Bounds from concavity in the spinless t–V model on a chain with four-rings, hexagons and four sites per cell at n = 1/2

Spinless fermions move on an infinite one-dimensional lattice with sites A, B, C and D in each cell. Each cell's bonds, with the far end's cell offset in brackets, are of four types:
  α: A–C
  β: A–D, A–D(1)
  γ: B–C
  δ: B–C(1), C–B(1)
Coordination numbers are 3 for A and B, 4 for C, and 2 for D.

  H = Σ_bonds [−t T_ij + V q_i q_j],

with T_ij = c†_i c_j + h.c. and q_i = n_i − ½. Here t = 1 and V = 2. There are n = 1/2 fermions per site, or 2 per cell, and e is the ground-state energy per site. What do energy bounds at other values of V prove about w = ⟨∂H/∂V⟩ per site, in any ground state at V = 2?

Bounds on e and w are rounded outwards (lower ones down, upper ones up). Gaps come from the printed numbers.

Here w = 0.25⟨q_i q_j on α bonds⟩ + 0.5⟨q_i q_j on β bonds⟩ + 0.25⟨q_i q_j on γ bonds⟩ + 0.5⟨q_i q_j on δ bonds⟩, averaged over equivalent terms. The ground state at V = 2 is a trial state at any other V, so e(V) ≤ e(2) + (V − 2)w. A lower bound at a larger V therefore limits w from below, and one at a smaller V from above.

Lower bounds come from Anderson's argument. In a symmetry-averaged state equivalent terms have equal means, so one cell of H has the same mean as any cluster operator h with the same total coefficient for each type of term. That mean is at least the lowest level of h over all particle numbers. The coefficients are optimized on the sites B0 A1 B1 C1 D1 B2, and then on A0 B0 C0 A1 B1 C1 D1 A2 B2 C2 D2 B3 C3, in 4 s a point. Sites are named by position, so B1 is site B of cell 1. Upper bounds are from matrix-product states of bond dimension up to 56. The gap between the two is given relative to the energy that the upper bound gains over uncorrelated sites, filled at random. These have energy 0.

At V = 2, with sites numbered from 1 as listed, the coefficients on six sites round to
  h = −T_24 − 2 T_25 − T_34 − 2(T_14 + T_46)/2 + 2 q_2 q_4 + 4 q_2 q_5 + 2 q_3 q_4 + 4(q_1 q_4 + q_4 q_6)/2.
With 0, 1, 2, … fermions the lowest levels are about 3.00, −2.45, −5.621, −5.36, −5.621, −2.45, 3.00. The proved minimum gives e ≥ −5.6214/4 ≥ −1.4054.

At V = 4, the coefficients on six sites round to
  h = −T_24 − 2 T_25 − T_34 − 2(T_14 + T_46)/2 + 4 q_2 q_4 + 8 q_2 q_5 + 4 q_3 q_4 + 8(q_1 q_4 + q_4 q_6)/2.
The levels are about 6.00, −2.91, −7.888, −6.93, −7.888, −2.91, 6.00. The proved minimum gives e ≥ −7.8880/4 = −1.9720.

The table's other lower bounds, including all those on 13 sites, come from separate certificates that are not shown. Unless stated otherwise, what follows uses the better lower bound in each row.
V | lower bound, 6 sites | lower bound, 13 sites | upper bound | gap
0 | −0.9660 | −0.7729 | – | –
0.5 | −1.0609 | −0.8300 | – | –
1 | −1.1662 | −0.9003 | −0.8534 | 5.5%
1.5 | −1.2813 | −0.9872 | – | –
2 | −1.4054 | −1.0938 | −1.0653 | 2.7%
3 | −1.6766 | −1.3630 | – | –
4 | −1.9720 | −1.6802 | −1.6754 | 0.29%
6 | −2.6111 | −2.3712 | – | –
8 | −3.2894 | −3.0912 | – | –

The chords from V = 2 are:
  to 0: w ≤ (−1.0653 + 0.7729)/2 ≤ −0.146
  to 0.5: w ≤ (−1.0653 + 0.8300)/1.5 ≤ −0.156
  to 1: w ≤ (−1.0653 + 0.9003) ≤ −0.165
  to 1.5: w ≤ (−1.0653 + 0.9872)/0.5 ≤ −0.156
  to 3: w ≥ (−1.3630 + 1.0653) ≥ −0.298
  to 4: w ≥ (−1.6802 + 1.0653)/2 ≥ −0.308
  to 6: w ≥ (−2.3712 + 1.0653)/4 ≥ −0.327
  to 8: w ≥ (−3.0912 + 1.0653)/6 ≥ −0.338
So −0.298 ≤ w ≤ −0.165, from V = 3 and 1. The trial state has −0.257 (uncertified). With six sites the range is −0.371 to −0.049. The short chord to 1.5 is not the best, and over so small a step the gap 0.0285 amounts to 0.057 in w.

At V = 1 the best chords go to 2 and 0: w ≥ (−1.0938 + 0.8534) ≥ −0.241 and w ≤ (−0.8534 + 0.7729) ≤ −0.080, against −0.160 in the trial state.
At V = 4 the best chords go to 6 and 3: w ≥ (−2.3712 + 1.6754)/2 ≥ −0.348 and w ≤ (−1.6754 + 1.3630) ≤ −0.312, against −0.335 in the trial state.
Thus w falls by at least 0.071 from V = 1 to 4. Concavity also fills in the table: e(2.5) is at least the average of −1.0938 and −1.3630, so at least −1.2284, and at most −1.0653 + 0.5 × (−0.165) ≤ −1.1478.